Quenched free energy of a disordered antiferromagnetic Ising chain in a field

Ising spins ± sit on an infinite chain. A step adds a spin, with weight x if it differs from the last one, times u if it is +. Steps are independently of type A with (x, u) = (4, 6) or B with (x, u) = (2, 4), equally likely. Bound γ = lim ⟨ln Z⟩/N = −βf per step.

Bounds are rounded outwards (lower ones down, upper ones up), as are the least and greatest ratios below. Gaps come from the printed numbers.

The state is the last spin, + or −. From the old state (row) to the new (column), the transfer matrices are A = [6 4; 24 1] and B = [4 2; 8 1].

By Jensen, averaging Z itself bounds γ from above: (1/2)A + (1/2)B = [5 3; 16 1] has the characteristic polynomial λ² − 6λ − 43 and top eigenvalue 3 + 2√13 ≈ 10.2111, so γ ≤ 2.3235. Multiplying each type's matrix by some c > 0 only adds ⟨ln c⟩ to γ, but can improve this annealed bound (Morita). Annealing shifts the types' frequencies to 0.667 and 0.333, and c = (1, 2) counters that. It gives [14 8; 40 3]/2, with eigenvalue (17 + √1401)/4 ≈ 13.6075, and subtracting (1/2) ln 2 leaves γ ≤ 2.2641. Such weights on runs of 2, 3 and 4 steps give 2.2640393, 2.2640386 and 2.2640385. From below, ln Z is convex in the entries' logarithms, so each entry may be replaced by its geometric mean: [4.89898 2.82843; 13.8564 1] has eigenvalue 9.5063, and γ ≥ 2.2519.

End the product of matrices with the column e = (2, 3), which doesn't change γ. A step M after the k steps W multiplies Z by a weighted mean of the ratios of WMe's components to We's, whatever came earlier. So the mean logarithms of the least and greatest ratio bound γ.
k = 0: Ae = (24, 51): 12 to 17; Be = (14, 19): 19/3 to 7. So (1/2) ln 12 + (1/2) ln(19/3) ≤ γ ≤ (1/2) ln 17 + (1/2) ln 7, or 2.165 ≤ γ ≤ 2.390.
k = 1: AAe = (348, 627): 209/17 to 29/2; ABe = (160, 355): 20/3 to 355/51; BAe = (198, 243): 243/19 to 99/7; BBe = (94, 131): 47/7 to 131/19. So (1/4) ln(209/17) + (1/4) ln(20/3) + (1/4) ln(243/19) + (1/4) ln(47/7) ≤ γ ≤ (1/4) ln(29/2) + (1/4) ln(355/51) + (1/4) ln(99/7) + (1/4) ln(131/19), or 2.214 ≤ γ ≤ 2.299.
k = 2: AAAe = (4596, 8979): 383/29 to 14.321; AABe = (2380, 4195): 6.690 to 595/87; ABAe = (2160, 4995): 27/2 to 999/71; ABBe = (1088, 2387): 6.723 to 34/5; BAAe = (2646, 3411): 147/11 to 379/27; BABe = (1350, 1635): 545/81 to 75/11; BBAe = (1278, 1827): 639/47 to 13.947; BBBe = (638, 883): 883/131 to 319/47. The unrounded ratios give 2.250 ≤ γ ≤ 2.283.
k = 3: AAAAe = (63492, 119283): 13.284 to 13.815; AAABe = (31060, 61315): 6.758 to 6.829; AABAe = (32940, 56835): 13.548 to 13.841; AABBe = (16076, 28499): 6.754 to 6.794; ABAAe = (29520, 66915): 13.396 to 41/3; ABABe = (14640, 34035): 61/9 to 6.814; ABBAe = (14976, 32499): 13.614 to 234/17; ABBBe = (7360, 16195): 115/17 to 6.785; BAAAe = (36342, 45747): 13.411 to 673/49; BAABe = (17910, 23235): 995/147 to 6.812; BABAe = (18630, 22275): 13.623 to 69/5; BABBe = (9126, 11091): 169/25 to 6.784; BBAAe = (17406, 24579): 13.453 to 967/71; BBABe = (8670, 12435): 6.784 to 6.807; BBBAe = (8766, 12051): 13.647 to 13.740; BBBBe = (4318, 5987): 6.768 to 6.781. The unrounded ratios give 2.257 ≤ γ ≤ 2.269.

Gaps are relative to the plain annealed bound's excess over the last row's midpoint, 0.0595.
k | sequences | γ ≥ | γ ≤ | gap | time
3 | 16 | 2.257 | 2.269 | 20% | <0.01 s
4 | 32 | 2.2622 | 2.2666 | 7.4% | <0.01 s
5 | 64 | 2.2631 | 2.2648 | 2.9% | <0.01 s
6 | 128 | 2.26378 | 2.26439 | 1.0% | <0.01 s
7 | 256 | 2.26390 | 2.26414 | 0.40% | <0.01 s
8 | 512 | 2.264003 | 2.264087 | 0.14% | <0.01 s
10 | 2,048 | 2.264033 | 2.264046 | 0.022% | 0.01 s
12 | 8,192 | 2.2640378 | 2.2640395 | 0.0029% | 0.04 s
14 | 32,768 | 2.26403838 | 2.26403861 | 0.00039% | 0.2 s

The periodic chain AB = [56 16; 104 49] grows at 2.2687 per step, above γ. Long pure stretches, with eigenvalues (7 + √409)/2 and (5 + √73)/2, give 2.2619, below γ.